Certifying the spin gap of a 12-site piece of the triangular lattice in the Hubbard model

The sites, with one orbital each, lie on a triangular grid:

         1
   2   3   4   5
 6   7       8   9  10
                  11  12

The 18 nearest-neighbour bonds are 2–3–4–5, 6–7, 8–9–10–11–12, 1–3, 1–4, 2–6, 2–7, 3–7, 4–8, 5–8, 5–9, 9–11 and 10–12. The Hamiltonian is H = −t Σ hᵢⱼ + U Σ nᵢ↑nᵢ↓, where hᵢⱼ = Σσ (c†ᵢσ cⱼσ + h.c.) hops along a bond. Here t = −1 and U = 8, so energies are in units of |t|.

For 10 electrons in this finite lattice model, E(S) is the lowest energy with total spin S. Which spin lies lowest, and by how much?

Bounds are rounded outwards (lower ones down, upper ones up). Gaps and ratios come from the rounded numbers.

The one-electron levels are −2.143, −1.792, −1.291, −1 (three times), −0.579, −0.282, 1.097, 2.066, 2.741 and 3.182, so 10 free electrons leave an open shell, with four in the three orbitals at −1. That level is spanned by |2⟩ − |7⟩, |5⟩ − |8⟩ and |10⟩ − |11⟩. The table has the first four of the six possible spins.

S | multiplets | free electrons | E(S) ≤ (Lanczos vector)
0 | 169,884 | −14.45 | −8.0205
1 | 283,140 | −14.45 | −8.0031
2 | 141,570 | −14.03 | −7.9104
3 | 30,030 | −13.02 | −7.6671

The trial states suggest Δ = E(1) − E(0) ≈ 0.0174, but a positive lower bound on Δ needs a lower bound on E(1) above −8.0205. We minimize ⟨H⟩ over moments for which ⟨A†B⟩ is a positive semidefinite matrix, and verify the dual solution in interval arithmetic. The sector enters as ⟨A†Z⟩ = 0 for Z = Σnᵢ − 10 and the total Sᶻ − S and S⁺, which annihilate a multiplet's top state. Moments are averaged over the eight permutations of the sites that preserve H. Rung 0 draws A and B from 1, cᵢσ, nᵢ, nᵢ↑nᵢ↓, cᵢ↑cᵢ↓ and the spins Sᵢ, and each later rung adds a family, all together with adjoints, spin-rotated images and i ↔ j.

rung | added | moments | seconds | E(0) ≥ | E(1) ≥ | Δ ≥ | Δ ≤
0 | – | 288 and 525 | 0.5 | −14.4458 | −14.4458 | −6.4253 | 6.4427
1 | nᵢ↓cᵢ↑ on the 12 sites | 402 and 753 | 0.7 | −11.0390 | −10.8891 | −2.8686 | 3.0359
2 | Sᶻᵢcⱼ↑ + S⁻ᵢcⱼ↓ on the 18 bonds | 928 and 1862 | 3.7 | −8.8706 | −8.8436 | −0.8231 | 0.8675
3 | Sᶻᵢcₖ↑ + S⁻ᵢcₖ↓ on the 15 pairs i, k two bonds apart | 1595 and 3346 | 14 | −8.7817 | −8.7531 | −0.7326 | 0.7786

No rung proves Δ > 0: the last leaves 0.7500 between the bounds on E(1), which is 43 times the expected gap. The differences of each rung's two lower bounds, 0.1499, 0.0270 and 0.0286 from rung 1 on, are only estimates. At rung 2, a rotation-invariant mixture with only ⟨S²⟩ ≥ 2 has 928 moments and gives E(1) ≥ −8.8706, a loss of 0.0270. Keeping Sᶻ = 1 but dropping the condition on S⁺ gives −8.8436, with no loss at these digits.

Some uncertified moments at rung 3, beside the symmetry-averaged trial states', are:

moment | S = 0, optimum | S = 0, trial | S = 1, optimum | S = 1, trial
⟨Sᶻ₁⟩ | 0.000 | 0.000 | 0.069 | −0.057
⟨Sᶻ₂⟩ | 0.000 | 0.000 | 0.140 | 0.093
⟨Sᶻ₃⟩ | 0.000 | 0.000 | 0.015 | −0.017
⟨Sᶻ₄⟩ | 0.000 | 0.000 | 0.008 | −0.013
⟨Sᶻ₅⟩ | 0.000 | 0.000 | 0.120 | 0.173
⟨Sᶻ₆⟩ | 0.000 | 0.000 | 0.076 | −0.033
⟨Sᶻ₉⟩ | 0.000 | 0.000 | 0.004 | −0.042
⟨Sᶻ₁₀⟩ | 0.000 | 0.000 | 0.125 | 0.258
⟨h₁₃⟩ | −0.624 | −0.624 | −0.621 | −0.619
⟨h₁₄⟩ | −0.587 | −0.490 | −0.585 | −0.496
⟨h₂₃⟩ | −0.627 | −0.678 | −0.629 | −0.677
⟨h₂₆⟩ | −0.627 | −0.555 | −0.627 | −0.559
⟨h₂₇⟩ | −0.399 | −0.267 | −0.393 | −0.267
⟨h₃₄⟩ | −0.579 | −0.658 | −0.583 | −0.649
⟨h₄₅⟩ | −0.620 | −0.584 | −0.621 | −0.607
⟨h₅₈⟩ | −0.385 | −0.342 | −0.381 | −0.310
electrons per orbital at −1.291 | 1.390 | 1.364 | 1.386 | 1.335
electrons per orbital at −1.000 | 1.026 | 1.000 | 1.024 | 1.000
electrons per orbital at −0.579 | 0.991 | 0.997 | 0.988 | 1.002
electrons per orbital at −0.282 | 0.660 | 0.529 | 0.668 | 0.551

For other values of U the first rungs give these lower bounds on Δ.

U | E(0) ≤ | E(1) ≤ | difference | rung 1 | rung 2
−8 | −44.695 | −39.732 | 4.963 | 2.506 | 2.941
−2 | −20.337 | −19.290 | 1.047 | 0.074 | 0.369
1 | −12.604 | −12.605 | −0.001 | −0.493 | −0.163
2 | −11.308 | −11.309 | −0.001 | −1.080 | −0.356
4 | −9.656 | −9.651 | 0.005 | −1.934 | −0.581
16 | −6.877 | −6.873 | 0.004 | −3.553 | −1.035